Building a superpotential for a linear potential with an exponential centre, one function at a time

In the continuum in three dimensions, H = −∇² + V(r) (ħ = 1, mass ½), with V(r) = r − 10e^(−3r). Bound the lowest level E with ℓ = 0 and with ℓ = 1 by factorizing H. Errors are relative to the kinetic energy.

Bounds are rounded outwards (lower ones down, upper ones up). Errors come from the printed numbers, unless stated otherwise.

For ℓ = 0 and any φ(r), let A = d/dr − 1/r + φ. On reduced radial functions H = A†A + L, where L = V + φ′ + 2φ/r − φ², so E ≥ inf L (Barta), as A†A ≥ 0. If the solution of Au = 0 has a finite norm and energy, it gives the upper bound ⟨L⟩. Maximizing inf L is a convex problem. Of 32 candidate terms, each step adds the one that does best and can be rounded and proved in interval arithmetic, with near ties going to the shorter formula. A few of the others, picked by rank, are compared with it, using unrounded and uncertified optima. The tables give each step's bounds, L at a few radii, and the time to round and prove the lower bound. Errors are measured from the middle of the node count's interval.

1. Alone, √(2 + r) leaves an error of 10%. Using r/√(0.04 + r²) instead would make it 1.8 times as large, and using a constant instead would make it 2.3 times as large. With φ = 0.687√(2 + r), L = −0.943938 + 0.528031r + 1.374√(2 + r)/r + 0.3435/√(2 + r) − 10e^(−3r) ≥ 1.62, tightest at r ≈ 0.60 and 1.8. Here u = r exp(−0.458(2 + r)^(3/2)).
2. Adding e^(−5r) removes 59% of the error. That gain would be 55% as large with r e^(−5r), 7.8% with √(0.2 + r) and under 1% with 1/r. With φ = 0.652√(2 + r) − 0.9e^(−5r), L = −0.850208 + 0.574896r + 1.304√(2 + r)/r + 0.326/√(2 + r) − 10e^(−3r) + 1.1736√(2 + r)e^(−5r) − 1.8e^(−5r)/r + 4.5e^(−5r) − 0.81e^(−10r) ≥ 1.701, tightest at r ≈ 0.76. Here u = r exp(−163(2 + r)^(3/2)/375 − 0.18e^(−5r)).
3. Adding r/√(0.04 + r²) removes 59% of the error. That gain would be 95% as large with r/(0.04 + r²), 55% with e^(−r) and 1.1% with 1/√r. With φ = 0.87√(2 + r) − 1.23e^(−5r) − 0.403r/√(0.04 + r²), φ′ = 0.435/√(2 + r) + 6.15e^(−5r) − 2.015/(1 + 25r²)^(3/2) and L ≥ 1.734, tightest at r ≈ 0.55 and 1.9.
4. Adding r e^(−r²) removes 48% of the error. That gain would be 61% as large with r/√(4 + r²). With φ = 0.9√(2 + r) − 1.22e^(−5r) − 0.478r/√(0.04 + r²) + 0.059r e^(−r²), φ′ = 0.45/√(2 + r) + 6.1e^(−5r) − 2.39/(1 + 25r²)^(3/2) + 0.059(1 − 2r²)e^(−r²) and L ≥ 1.745, tightest at r ≈ 0.59 and 1.5.
5. Adding r e^(−r) removes 63% of the error. That gain would be 96% as large with r/(1 + r²). With φ = 0.96√(2 + r) − 1.29e^(−5r) − 0.541r/√(0.04 + r²) + 0.1r e^(−r²) − 0.144r e^(−r), φ′ = 0.48/√(2 + r) + 6.45e^(−5r) − 2.705/(1 + 25r²)^(3/2) + 0.1(1 − 2r²)e^(−r²) + 0.144(r − 1)e^(−r) and L ≥ 1.7525, tightest at r ≈ 0.68, 1.4 and 2.3.

A validated node count gives 1.7569775 < E < 1.7569776, with a kinetic energy near 1.32.
step | lower | error | upper | error | L(0.2) | L(0.6) | L(1.1) | L(1.9) | L(3) | time
1 | 1.62 | 10% | 1.777 | 1.5% | 4.09 | 1.63 | 1.66 | 1.63 | 1.82 | 20 ms
2 | 1.701 | 4.2% | 1.7593 | 0.18% | 2.542 | 1.715 | 1.706 | 1.730 | 1.991 | 40 ms
3 | 1.734 | 1.7% | 1.75713 | 0.012% | 1.779 | 1.737 | 1.769 | 1.736 | 1.840 | 0.1 s
4 | 1.745 | 0.91% | 1.75725 | 0.021% | 1.748 | 1.747 | 1.751 | 1.753 | 1.865 | 0.1 s
5 | 1.7525 | 0.34% | 1.757004 | 0.0020% | 1.7541 | 1.7536 | 1.7535 | 1.7535 | 1.7703 | 0.2 s

Refitting without one term multiplies the final unrounded error by 33 (√(2 + r)), 26 (e^(−5r)), 11 (r/√(0.04 + r²)), 4.3 (r e^(−r²)) and 2.6 (r e^(−r)). At step 5 the dual optimum (uncertified), the lowest-energy distribution that these terms can't rule out, puts probabilities 0.037, 0.382, 0.411 and 0.170 at r ≈ 0.198, 0.679, 1.34 and 2.30. Its ⟨r⟩ ≈ 1.21 and ⟨V⟩ ≈ 0.430 compare with the true 1.22 and 0.435.

For ℓ = 1, L = V + φ′ + 4φ/r − φ².

1. Alone, √(0.5 + r) leaves an error of 7.0%. Using √r instead would make it 3.0 times as large, and using a constant instead would make it 3.4 times as large. With φ = 0.66√(0.5 + r), L = −0.2178 + 0.5644r + 2.64√(0.5 + r)/r + 0.33/√(0.5 + r) − 10e^(−3r) ≥ 3.18, tightest at r ≈ 2.1. Here u = r² exp(−0.44(0.5 + r)^(3/2)).
2. Adding r e^(−0.25r²) removes 90% of the error. That gain would be 94% as large with r/(4 + r²). With φ = 0.735√(0.5 + r) − 0.152r e^(−0.25r²), L = −0.2701125 + 0.459775r + 2.94√(0.5 + r)/r + 0.3675/√(0.5 + r) + 0.22344r√(0.5 + r)e^(−0.25r²) − 0.76e^(−0.25r²) + 0.076r²e^(−0.25r²) − 10e^(−3r) − 0.023104r²e^(−0.5r²) ≥ 3.2576, tightest at r ≈ 1.4 and 2.8. Here u = r² exp(−0.49(0.5 + r)^(3/2) − 0.304e^(−0.25r²)).
3. Adding r e^(−0.5r) removes 21% of the error. That gain would be 16% as large with e^(−2r). With φ = 0.8√(0.5 + r) − 0.1r e^(−0.25r²) − 0.185r e^(−0.5r), φ′ = 0.4/√(0.5 + r) + 0.05(r² − 2)e^(−0.25r²) + 0.0925(r − 2)e^(−0.5r) and L ≥ 3.2594, tightest at r ≈ 1.6 and 3.1.

A validated node count gives 3.266245 < E < 3.266246, with a kinetic energy near 1.24.
step | lower | error | upper | error | L(0.6) | L(1.3) | L(2.1) | L(2.9) | L(4) | time
1 | 3.18 | 7.0% | 3.2731 | 0.55% | 3.397 | 3.284 | 3.181 | 3.275 | 3.595 | 10 ms
2 | 3.2576 | 0.70% | 3.26664 | 0.032% | 3.2943 | 3.2580 | 3.2613 | 3.2585 | 3.3443 | 40 ms
3 | 3.2594 | 0.55% | 3.26639 | 0.012% | 3.3446 | 3.2618 | 3.2626 | 3.2599 | 3.2892 | 60 ms

At step 3 the dual optimum (uncertified), the lowest-energy distribution that these terms can't rule out, puts probabilities 0.664 and 0.336 at r ≈ 1.60 and 3.09. Its ⟨r⟩ ≈ 2.10 and ⟨V⟩ ≈ 2.05 compare with the true 2.13 and 2.02.

These factorizations alone put the excitation energy between 1.502 and 1.514.